Driven Jaynes–Cummings model: lowest level of a sector

A doublet (σz = ±1, σ₊ = σ₋† = |↑⟩⟨↓|) couples to an untruncated oscillator a. In units of a's quantum,
H = a†a + 0.1σz + 0.4(aσ₊ + a†σ₋) + 1.5(σ₊ + σ₋).
Enclose the lowest energy E among the states that H connects to |0,↓⟩ (no quanta).

Bounds, which may include a small safety margin, are rounded outwards (lower ones down, upper ones up). Gaps, misses and percentage errors come from the printed numbers.

aσ₊ annihilates |0,↓⟩, and σ₊ and a†σ₋ alternately generate |0,↓⟩, |0,↑⟩, |1,↓⟩, |1,↑⟩, |2,↓⟩, …. In this chain d(n) = ⟨n|H|n⟩ and β(n) = ⟨n−1|H|n⟩², counting sites from 0.
|j,↓⟩: d(2j) = j − 0.1, β(2j) = 0.16j.
|j,↑⟩: d(2j+1) = j + 0.1, β(2j+1) = 2.25.
Thus d = −0.1, 0.1, 0.9, 1.1, 1.9, 2.1, 2.9, 3.1, … and β = 0, 2.25, 0.16, 2.25, 0.32, 2.25, 0.48, 2.25, ….

For any weight q > 0, a link can lower the energy by at most qψ(n)² + (β/q)ψ(n−1)², by a completed square. So H ≥ diag R, with R(n) = d(n) − q(n) − β(n+1)/q(n+1) and q(0) = 0. The weights q(2j) = j and q(2j+1) = 1.5 give
R(2j) = j − 0.1 − j − 1.5 = −1.6,
R(2j+1) = j + 0.1 − 1.5 − 0.16 = j − 1.56.
So R = −1.6, −1.56, −1.6, −0.56, −1.6, … and E ≥ R(0) = −1.6.

Now keep sites 0 to 5 exact. For the tail, q(2j) = 0.8j and q(2j+1) = 2 give
R(2j) = j − 0.1 − 0.8j − 1.125 = 0.2j − 1.225,
R(2j+1) = j + 0.1 − 2 − 0.2 = j − 2.1.
Beyond site 5, R(n) ≥ R(6) = −0.625 ≥ x = −1.553, so there the pivots of H − x, eliminated inwards by p(n) = d(n) − x − β(n+1)/p(n+1), are at least q(n). From q(6) = 2.4, rounding down:
p(5): 3.653 − 0.48/2.4 → 3.453
p(4): 3.453 − 2.25/3.453 → 2.801
p(3): 2.653 − 0.32/2.801 → 2.538
p(2): 2.453 − 2.25/2.538 → 1.566
p(1): 1.653 − 0.16/1.566 → 1.55
p(0): 1.453 − 2.25/1.55 → 0.001
All are positive, so E ≥ −1.553. The state ψ = (20, −19, 5, −3, 1) has Σψ² = 796 and Σdψ² = −40 + 36.1 + 22.5 + 9.9 + 1.9 = 30.4, and the links subtract 2(380√2.25 + 95√0.16 + 15√2.25 + 3√0.32) ≥ 1264.39, so ⟨H⟩ ≤ (30.4 − 1264.39)/796 ≤ −1.55.

The coupling lowers the level by S = d(0) − E ≈ 1.45. Each row is a separate certificate, whose pivots keep more digits than the worked ones.
last site kept | lower (pivots) | upper (chain cut there) | gap/S | time
1 | −1.601 | −1.503 | 0.068 | 3 ms
2 | −1.561 | −1.534 | 0.019 | 2 ms
3 | −1.5529 | −1.5507 | 0.0015 | 2 ms
4 | −1.55216 | −1.55168 | 3.3e-4 | 2 ms
6 | −1.5519022 | −1.5518992 | 2.1e-6 | 2 ms
7 | −1.551900344 | −1.551900292 | 3.6e-8 | 2 ms

The bound −1.6 misses by 3.3% of S, of which 62% is ⟨R⟩ − R(0) and 38% the dropped squares. Uncertified, ⟨a†a⟩ ≈ 0.0419 and ⟨σz⟩ ≈ −0.051.

Second-order perturbation theory about site 0 gives −0.1 − 2.25/0.2 ≈ −11.350, which is too low by 676% of S. Fourth order adds (2.25/0.2²)(2.25/0.2 − 0.16/1) ≈ 623.813, and the sum, 612.463, is too high by 42346% of S.

With the couplings scaled by λ, new round weights, and the miss and S taken from each row's upper bound:
λ | bound from the least R | E | its miss/S
0.25 | −0.4750 | [−0.3913, −0.3912] | 29%
0.5 | −0.8400 | [−0.7696, −0.7695] | 11%
1.5 | −2.510 | [−2.357, −2.356] | 6.8%
2 | −3.540 | [−3.183, −3.182] | 12%
3 | −5.840 | [−4.894, −4.893] | 20%